Density-matrix bounds for BiH₂⁺ as the Bi–H1 bond stretches, (6e, 6o)

The model geometry is C2v, with these bond lengths in Å: each Bi–H 1.79. Angle: H1–Bi–H2 89°. From there Bi–H1 is set to r = 1.5, 1.79, 2.1, 2.6, 3, 3.6 and 4.5 Å, the pieces moving rigidly. At each point H is the Coulomb Hamiltonian of 6 electrons in the 6 natural orbitals of a ¹A′ CASSCF/def2-TZVP (core potential on Bi) solution, with 9 inner orbitals (6 a′, 3 a″) kept full. This finite model is defined by its integrals in double precision, and its lower bounds say nothing about the continuum.

Orbitals at 1.79 Å (Cs labels; main atomic weights):
1 (a′): σ(Bi–H); Bi 6s 69%, H 1s 23%
2 (a′): σ(Bi–H); H 1s 52%, Bi 6p 45%
3 (a′): σ(Bi–H); Bi 6p 55%, H 1s 24%
4 (a′): σ*(Bi–H); Bi 6p 50%, H 1s 47%
5 (a′): σ*(Bi–H); H 1s 50%, Bi 6p 38%
6 (a″): Bi 6pπ

E(r) is H's lowest singlet eigenvalue, in millihartree (mEh) from −214.407 hartree. The correlation energy will mean its depth below the restricted Hartree–Fock solution of H that is reached from Φ, the closed-shell determinant of these orbitals with most weight in that state. How do the lower bounds hold up along this path, and do MP2 or coupled cluster fall below them?

Energy bounds are rounded outwards (lower ones down, upper ones up), and MP2, CCSD and CCSD(T) energies towards E. The bounds' gaps, and the percentages that follow, come from the printed numbers.

⟨H⟩ is linear in the one- and two-electron density matrices (the moments), so its minimum under conditions that every state obeys is a lower bound, here certified in interval arithmetic. The minimizing moments are called the optimum. With annihilators a, occupations n = a†a and their total N, ⟨B†B⟩ ≥ 0 for any linear combination B of monomials aa (D), a†a† (Q) or a†a (G). For aaa (T1) or a†aa (T2), the three-electron terms cancel in ⟨B†B + BB†⟩ ≥ 0. The moments are spin-invariant, and obey the sum rules ⟨X(N − 6)⟩ = ⟨XS_z⟩ = 0 for X = 1 or a†a.

Full CI gives the trial state Ψ (¹A′), which is numerically exact, so the gaps below are the lower bounds' own slack.
r | natural occupations | weight of Φ | correlation energy | E ≤
1.5 Å | 1.99 1.97 1.95 0.04 0.03 0.02 | 0.95 | 47.9 | −20.978
1.79 Å | 1.98 1.95 1.95 0.05 0.04 0.03 | 0.94 | 53.1 | −53.417
2.1 Å | 1.98 1.95 1.91 0.09 0.04 0.03 | 0.92 | 61.6 | −41.007
2.6 Å | 1.98 1.95 1.77 0.23 0.04 0.02 | 0.85 | 84.1 | −4.038
3 Å | 1.98 1.95 1.58 0.42 0.04 0.02 | 0.76 | 110 | 16.336
3.6 Å | 1.98 1.95 1.30 0.70 0.05 0.02 | 0.63 | 150 | 28.994
4.5 Å | 1.98 1.95 1.09 0.91 0.05 0.02 | 0.53 | 190 | 32.453

Lower bounds, with each gap as a share of the correlation energy:
r | DQ | DQG | DQG+T1 | DQG+T1+T2
1.5 Å | −50.9 (62%) | −23.32 (4.9%) | −21.404 (0.89%) | −20.988 (0.021%)
1.79 Å | −85.9 (61%) | −55.75 (4.4%) | −53.825 (0.77%) | −53.430 (0.024%)
2.1 Å | −75.3 (56%) | −43.58 (4.2%) | −41.478 (0.76%) | −41.023 (0.026%)
2.6 Å | −38.2 (41%) | −7.12 (3.7%) | −4.698 (0.78%) | −4.059 (0.025%)
3 Å | −17.3 (31%) | 13.12 (2.9%) | 15.612 (0.66%) | 16.316 (0.018%)
3.6 Å | −4.9 (23%) | 25.85 (2.1%) | 28.320 (0.45%) | 28.975 (0.013%)
4.5 Å | −2.3 (18%) | 29.39 (1.6%) | 31.840 (0.32%) | 32.439 (0.0074%)
mean seconds | 0.03 | 0.05 | 0.1 | 0.5

Next is the DQG optimum, uncertified. An eigenvalue is the least value of a condition's mean square over B with coefficients of norm 1 (– if above −10⁻⁵).
r | DQG gap | largest difference from Ψ's occupations | T1 eigenvalue | T2 eigenvalue | gap closed by T1
1.5 Å | 2.342 | 0.0036 | −0.0038 | −0.0053 | 82%
1.79 Å | 2.333 | 0.0043 | −0.0046 | −0.0066 | 83%
2.1 Å | 2.573 | 0.0039 | −0.0059 | −0.0087 | 82%
2.6 Å | 3.082 | 0.0049 | −0.0075 | −0.013 | 79%
3 Å | 3.216 | 0.0052 | −0.0085 | −0.015 | 77%
3.6 Å | 3.144 | 0.0056 | −0.0094 | −0.016 | 79%
4.5 Å | 3.063 | 0.0059 | −0.010 | −0.017 | 80%

At 1.79 Å, Ψ has the leading weights |222000⟩ 0.943, |211110⟩ 0.015, |202200⟩ 0.0084 (digits are occupations of that point's natural orbitals, in order). The DQG optimum violates T1, for example on orbitals 1, 2, 3 [σ(Bi–H)] and 5 [σ*(Bi–H)]. Take B₁ = a₅↓a₂↑a₁↑ and B₂ = a₅↓a₃↑a₂↑ (braces are anticommutators).
rounded mean of | Ψ | DQG
{B₁†, B₁} = n₁↑n₂↑n₅↓ + (1−n₁↑)(1−n₂↑)(1−n₅↓) = 1 − n₁↑ − n₂↑ − n₅↓ + n₁↑n₂↑ + n₁↑n₅↓ + n₂↑n₅↓ | 0.0078 | 0.0061
{B₂†, B₂} = n₂↑n₃↑n₅↓ + (1−n₂↑)(1−n₃↑)(1−n₅↓) | 0.0025 | 0.0039
{B₁†, B₂} = −[n₂↑n₅↓ − (1−n₂↑)(1−n₅↓)]a†₁↑a₃↑ = (1 − n₂↑ − n₅↓)a†₁↑a₃↑ | 0.0042 | 0.0066
In the last column the cross term's size exceeds the Cauchy–Schwarz limit √(0.0061×0.0039) = 0.0049. For B = B₁ − B₂, ⟨B†B + BB†⟩ = 0.0061 + 0.0039 − 2×0.0066 = −0.0032, against 0.0019 in Ψ. Alone, this 2×2 block gives E ≥ −55.66, closing 3.9% of the gap.

That optimum also violates T2, for example on orbitals 2, 3 [σ(Bi–H)] and 4, 5 [σ*(Bi–H)]. Take B₁ = a†₅↓a₄↑a₃↑ and B₂ = a†₅↓a₅↑a₂↑.
rounded mean of | Ψ | DQG
{B₁†, B₁} = n₃↑n₄↑(1−n₅↓) + (1−n₃↑)(1−n₄↑)n₅↓ = n₅↓ + n₃↑n₄↑ − n₃↑n₅↓ − n₄↑n₅↓ | 0.0127 | 0.0118
{B₂†, B₂} = n₂↑n₅↑(1−n₅↓) + (1−n₂↑)(1−n₅↑)n₅↓ | 0.0092 | 0.0054
{B₁†, B₂} = [(1−n₅↓) + n₅↓]a†₃↑a†₄↑a₅↑a₂↑ = a†₃↑a†₄↑a₅↑a₂↑ | −0.0098 | −0.0096
In the last column the cross term's size exceeds the Cauchy–Schwarz limit √(0.0118×0.0054) = 0.0080. For B = B₁ + B₂, ⟨B†B + BB†⟩ = 0.0118 + 0.0054 − 2×0.0096 = −0.0020, against 0.0023 in Ψ. Alone, this 2×2 block gives E ≥ −55.68, closing 3.0% of the gap.

At 3 Å, where the DQG gap is largest in mEh, Ψ has the leading weights |222000⟩ 0.761, |220200⟩ 0.204, |202020⟩ 0.015. The DQG optimum violates T2, for example on orbitals 1 [mainly s], 3 [σ(Bi–H1)], 4 [σ*(Bi–H1)] and 5 [σ*(Bi–H2)]. Take B₁ = a†₁↓a₃↓a₃↑ and B₂ = a†₅↑a₄↑a₃↑.
rounded mean of | Ψ | DQG
{B₁†, B₁} = (1−n₁↓)n₃↑n₃↓ + n₁↓(1−n₃↑)(1−n₃↓) = n₁↓ − n₁↓n₃↑ − n₁↓n₃↓ + n₃↑n₃↓ | 0.2161 | 0.2119
{B₂†, B₂} = n₃↑n₄↑(1−n₅↑) + (1−n₃↑)(1−n₄↑)n₅↑ | 0.0011 | −0.0009
{B₁†, B₂} = [n₃↑ + (1−n₃↑)]a†₃↓a†₅↑a₄↑a₁↓ = a†₃↓a†₅↑a₄↑a₁↓ | 0.0074 | 0.0256
The last column's −0.0009 for B₂ is already impossible, and the cross term makes it worse. For B = B₁ − 5B₂, ⟨B†B + BB†⟩ = 0.2119 − 25×0.0009 − 10×0.0256 = −0.0666, against 0.1696 in Ψ. Alone, this 2×2 block gives E ≥ 13.21, closing 2.8% of the gap.

That optimum also violates T1, for example on orbitals 1 [mainly s], 2 [σ(Bi–H2)], 3 [σ(Bi–H1)], 4 [σ*(Bi–H1)] and 5 [σ*(Bi–H2)]. Take B₁ = a₄↓a₂↑a₁↑ and B₂ = a₅↓a₃↑a₂↑.
rounded mean of | Ψ | DQG
{B₁†, B₁} = n₁↑n₂↑n₄↓ + (1−n₁↑)(1−n₂↑)(1−n₄↓) = 1 − n₁↑ − n₂↑ − n₄↓ + n₁↑n₂↑ + n₁↑n₄↓ + n₂↑n₄↓ | 0.204 | 0.204
{B₂†, B₂} = n₂↑n₃↑n₅↓ + (1−n₂↑)(1−n₃↑)(1−n₅↓) | 0.002 | −0.001
{B₁†, B₂} = −[n₂↑ + (1−n₂↑)]a†₁↑a†₄↓a₅↓a₃↑ = −a†₁↑a†₄↓a₅↓a₃↑ | −0.007 | −0.026
The last column's −0.001 for B₂ is already impossible, and the cross term makes it worse. For B = B₁ + 5B₂, ⟨B†B + BB†⟩ = 0.204 − 25×0.001 − 10×0.026 = −0.081, against 0.184 in Ψ. Alone, this 2×2 block gives E ≥ 13.16, closing 1.2% of the gap.

At 4.5 Å, Ψ has the leading weights |222000⟩ 0.526, |220200⟩ 0.439, |202020⟩ 0.011. The DQG optimum violates T2, for example on orbitals 1 [Bi 6s], 3 [σ(Bi–H1)], 4 [σ*(Bi–H1)] and 5 [σ*(Bi–H2)]. Take B₁ = a†₁↓a₃↓a₃↑ and B₂ = a†₅↑a₄↑a₃↑.
rounded mean of | Ψ | DQG
{B₁†, B₁} = (1−n₁↓)n₃↑n₃↓ + n₁↓(1−n₃↑)(1−n₃↓) = n₁↓ − n₁↓n₃↑ − n₁↓n₃↓ + n₃↑n₃↓ | 0.455 | 0.454
{B₂†, B₂} = n₃↑n₄↑(1−n₅↑) + (1−n₃↑)(1−n₄↑)n₅↑ | 0.001 | −0.001
{B₁†, B₂} = [n₃↑ + (1−n₃↑)]a†₃↓a†₅↑a₄↑a₁↓ = a†₃↓a†₅↑a₄↑a₁↓ | −0.011 | −0.040
The last column's −0.001 for B₂ is already impossible, and the cross term makes it worse. For B = B₁ + 7B₂, ⟨B†B + BB†⟩ = 0.454 − 49×0.001 − 14×0.040 = −0.155, against 0.350 in Ψ. Alone, this 2×2 block, the better of two tried, gives E ≥ 29.47, closing 2.6% of the gap.

MP2, CCSD (iterated from the CISD amplitudes) and CCSD(T) are floating-point values for the same H, on the restricted Hartree–Fock solution that Φ relaxes to. A value below a lower bound is marked with the first rung that shows it. Unmarked values lie above E.
r | HOMO–LUMO gap (hartree) | MP2 | CCSD | CCSD(T)
1.5 Å | 0.51 | −3.3 | −20.928 | −20.953
1.79 Å | 0.50 | −33.3 | −53.363 | −53.390
2.1 Å | 0.48 | −16.3 | −40.949 | −40.980
2.6 Å | 0.39 | 33.3 | −3.992 | −4.030
3 Å | 0.29 | 67.4 | 16.351 | 16.307 < DQG+T1+T2
3.6 Å | 0.21 | 95.9 | 28.949 < DQG+T1+T2 | 28.885 < DQG+T1+T2
4.5 Å | 0.14 | 94.3 | 32.344 < DQG+T1+T2 | 32.18 < DQG+T1+T2
CCSD(T) is below this H's exact energy at 3 Å, 3.6 Å and 4.5 Å, at 4.5 Å by at least 32.439 − 32.18 = 0.259 mEh (0.14% of the correlation energy). CCSD is below this H's exact energy at 3.6 Å and 4.5 Å, at 4.5 Å by at least 32.439 − 32.344 = 0.095 mEh (0.050% of the correlation energy).

One point's lower bound and another's upper bound enclose E(4.5 Å) − E(1.79 Å), which the trial energies put at 85.87.
conditions | at least | at most | width over that
DQG | 29.39 − (−53.417) = 82.807 | 32.453 − (−55.75) = 88.203 | 6.3%
DQG+T1 | 31.840 − (−53.417) = 85.257 | 32.453 − (−53.825) = 86.278 | 1.2%
DQG+T1+T2 | 32.439 − (−53.417) = 85.856 | 32.453 − (−53.430) = 85.883 | 0.031%
DQG proves that 1.79 Å is the lowest of these points in this orbital space, whereas DQ cannot rule out 2.1 Å.